Is there a gap in a qutrit chain with the moves 01 ↔ 10, 11 ↔ 20 and 12 ↔ 21?

Each site of an infinite chain has the states |0⟩, |1⟩, |2⟩, and H = Σhᵢ, where hᵢ acts on 2 consecutive sites as P₁ + P₂ + P₃ + P₄, with orthogonal projectors on
P₁: |01⟩ − |10⟩
P₂: |11⟩ + |20⟩
P₃: |12⟩ + |21⟩
P₄: the span of |02⟩, |22⟩
Bound Δ, the infimum of the positive spectrum over all finite defects and domain walls between zero-energy states.

Lower bounds on the levels εₘ are rounded down.

The moves conserve the count N(1) + 2N(2). Up to period 3, the repeating pattern on which no term acts is 0.

On 3 sites, h₁+h₂ splits the strings on which it acts into connected classes:
001 010 100: [[1,−1,0], [−1,2,−1], [0,−1,1]]/2, eigenvalues 0, 1/2, 3/2
002: 1
011 020 101 110 200: [[2,1,−1,0,0], [1,3,0,0,0], [−1,0,2,−1,0], [0,0,−1,2,1], [0,0,0,1,1]]/2, characteristic polynomial (x − 1)(16x⁴ − 64x³ + 76x² − 24x + 1), eigenvalues 0.0489, 0.412, 1, 1.59, …
012 021 102 (and 1 more with this spectrum): [[2,1,−1], [1,3,0], [−1,0,3]]/2, eigenvalues 1/2, 3/2, 2
022 (and 1 more with this spectrum): 2
111 120 201 210: [[2,1,1,0], [1,2,0,1], [1,0,2,−1], [0,1,−1,2]]/2, characteristic polynomial (2x² − 4x + 1)², eigenvalues (2 − √2)/2 (×2), (2 + √2)/2 (×2)
112 121 202 211 220: [[2,1,1,0,0], [1,2,0,1,0], [1,0,3,0,0], [0,1,0,2,1], [0,0,0,1,3]]/2, characteristic polynomial (x − 2)(4x² − 6x + 1)(4x² − 10x + 5), eigenvalues (3 − √5)/4, (5 − √5)/4, (3 + √5)/4, (5 + √5)/4, …

Lower bounds. Let εₘ be the least nonzero level of m consecutive terms with open ends. Terms more than 1 apart commute, so their products are ≥ 0, and ‖h‖ ≤ 1. Squaring the block and adding its translates, as Knabe did, then gives Δ ≥ (mεₘ − 1)/(m − 1), which no length below makes positive. A semidefinite program also looks for a γ for which H² − γH splits into positive m-term pieces and positive distant products, so Δ ≥ γ.
m | largest matrix | εₘ ≥ | in the class of | unknowns in the program | γ | seconds
2 | 5 | 0.0489 | 011 | 5 | fails (≈ −0.73) | 0.02
3 | 12 | 0.0563 | 0011 | 58 | none | 0.03
4 | 30 | 0.0554 | 00011 | 376 | none | 0.09
5 | 76 | 0.0517 | 000011 | – | not run | 0.04
6 | 196 | 0.0468 | 0000011 | – | not run | 0.1

Upper bounds. H maps a finite defect in such patterns only to other shapes and positions of it, and any positive level among these is at least Δ (z is the Bloch phase per step, tried at ±1). A search of hundreds of defects for low levels gave this example:
- …000 1 000… only hops, in steps of 1. On it 2H = 2 − z − z⁻¹. Its rank is 0 at z = 1 but 1 at z = −1. So a band rises continuously from zero, as about 0.50 times the squared change in wave number.

Hence Δ = 0, and no block of any length could give a positive bound.